The Hartree–Fock weight in 2-fluorophenol, from energy moments

2-Fluorophenol, C₆H₅FO, is the planar ring C(OH)–C(F)–CH–CH–CH–CH, numbered 1 to 6 in that order, with O7 on C1 and F8 on C2. The ring atoms lie on a circle in the yz plane, with z pointing from its centre to C1 and numbers increasing from +z towards +y, and outside bonds are radial (120° angles within substituents, O–H turned towards the next ring atom). It has C1–C2 = 1.40, C2–C3 = 1.39, C3–C4 = 1.40, C4–C5 = 1.40, C5–C6 = 1.40, C6–C1 = 1.40, C1–O7 = 1.35, C2–F8 = 1.35, O–H = 0.97 and C–H = 1.09 Å. Ĥ is the Coulomb Hamiltonian of 10 π electrons (48 more are frozen) in 8 orbitals: π₁² π₂² π₃² π₄² π₅² of Hartree–Fock (RHF) in cc-pVDZ, and the 3 virtual π combinations closest to the STO-3G space. Its rounded integrals define a finite-basis problem, not the continuum one. Energies are in mEh, with totals counted from E(RHF) = −404.436 Eh. The Fock levels are π₁ −701 (83% on F8), π₂ −591 (63% on O7), π₃ −486 (21% on C4), π₄ −346, π₅ −319 (30% on C4), π₆ 224 (27% on C3), π₇ 234 (34% on C1) and π₈ 453. Percentages are uncertified weights of orbitals on atoms and, below, of vectors in excitations i → a of the RHF determinant (only the largest are listed).

ψ is the lowest of 1176 ¹A′ states (in Cs), with energy E₀. Bound w = |⟨Φ|ψ⟩|², for the RHF determinant Φ, from its Lanczos coefficients a_k (diagonal) and b_k, which encode its energy moments, and a sharp floor under the second level. Bounds are rounded outwards. Widths are taken from the printed bounds; other table entries, intermediate steps and diagnostics use unrounded values.

As exceptions, (V/D)², the share of the variance and the share of the slack come from the printed numbers.

The second ¹A′ level (44% π₅ → π₆), rounded down, is β = 170. A verified Cholesky factorization of Ĥ − β plus a rank-one term proves that only ψ lies below it (this step needs the whole matrix, and is not timed below). So w is Φ's whole weight below 170. These are the heaviest excitations in ψ, each with the norm V and mean energy D of its part of ĤΦ, and the first-order weight (V/D)² (all uncertified):
excitation | coupling V | energy D | (V/D)² | weight in ψ
π₄ π₅ → π₆ π₇ | 95 | 749 | 0.016 | 0.022
π₄² → π₆² | 79 | 657 | 0.014 | 0.016
π₅² → π₇² | 74 | 642 | 0.013 | 0.015
π₃ π₄ → π₆ π₈ | 74 | 1171 | 0.0040 | 0.0093
π₃ π₅ → π₇ π₈ | 67 | 1166 | 0.0033 | 0.0080

Their V² make up 58% of the variance, b₁² = 229.48². With a₁ = 0, Cantelli's inequality gives w ≥ 170²/(170² + 229.48²) ≈ 0.354. Next, a₂ = 879.46, so the Ritz values are 439.73 ∓ √(439.73² + 229.48²) = −56.28 and 935.74. As E₀ is below the first, averaging (Ĥ − 935.74)² in Φ gives w ≤ (229.48² + 935.74²)/992.02² ≈ 0.944 (Gauss). For the other side, the pivots of the Lanczos matrix minus β start from d₁ = −170, with d₂ = 879.46 − 170 + 229.48²/170 = 1019.2. Closing the chain with a* = β + b₂²/d₂ = 170 + 425.10²/1019.2 = 347.3 makes β an eigenvalue, with the levels −93.5, 170 and 1150.3 (Gauss–Radau) and the lowest eigenvector (1, −0.4076, 0.3930). No spectrum with these moments has less weight below β (Chebyshev–Markov–Stieltjes), so w ≥ 1/(1 + 0.4076² + 0.3930²) ≈ 0.757.

Repeating this for 8 steps (4 ms to find a_k and b_k), the lowest levels also enclose E₀ (Lehmann, Ritz). The last column uses the uncertified w = 0.90805:
k | a_k | b_k | d_k | a* | E₀ ≥ | E₀ ≤ | w ≥ | w ≤ | width/(1 − w)
1 | 0 | 229 | −170 | −140 | −309.8 | 0 | 0.354 | 1 | 7.0
2 | 879 | 425 | 1019 | 347 | −93.6 | −56.2 | 0.757 | 0.944 | 2.0
3 | 1331 | 685 | 983 | 647 | −73.9 | −64.6 | 0.857 | 0.921 | 0.70
4 | 1853 | 761 | 1206 | 650 | −69.0 | −66.7 | 0.892 | 0.912 | 0.22
5 | 2182 | 958 | 1532 | 769 | −67.70 | −67.11 | 0.9031 | 0.9089 | 0.063
6 | 2804 | 1017 | 2034 | 679 | −67.32 | −67.20 | 0.9069 | 0.9083 | 0.015
7 | 2917 | 1398 | 2238 | 1044 | −67.248 | −67.215 | 0.90776 | 0.90815 | 0.0042
8 | 3058 | 1526 | 2015 | 1326 | −67.232 | −67.220 | 0.90795 | 0.90811 | 0.0017

At k = 3, 80% of the slack is in the lower bound, whose spectrum puts 0.089 at 170. The true second level has 8.1×10⁻⁸, and the heaviest excited levels have 0.0045 at 462 (43% π₃ → π₆), 0.048 at 474 (28% π₄ π₅ → π₆ π₇) and 0.0058 at 972 (18% π₃ π₄ → π₆ π₈), uncertified. Lowering β to 51 or −20 would leave w ≥ 0.733 or 0.351. Knowing E₀ = −67.22 would give Eckart's w ≥ 170/237.22 ≈ 0.716, and Gordon's w ≤ 1/(1 + (67.22/229.48)²) ≈ 0.921, and then [0.880, 0.911] at k = 2, [0.9013, 0.9085] at k = 3 and [0.9066, 0.9082] at k = 4.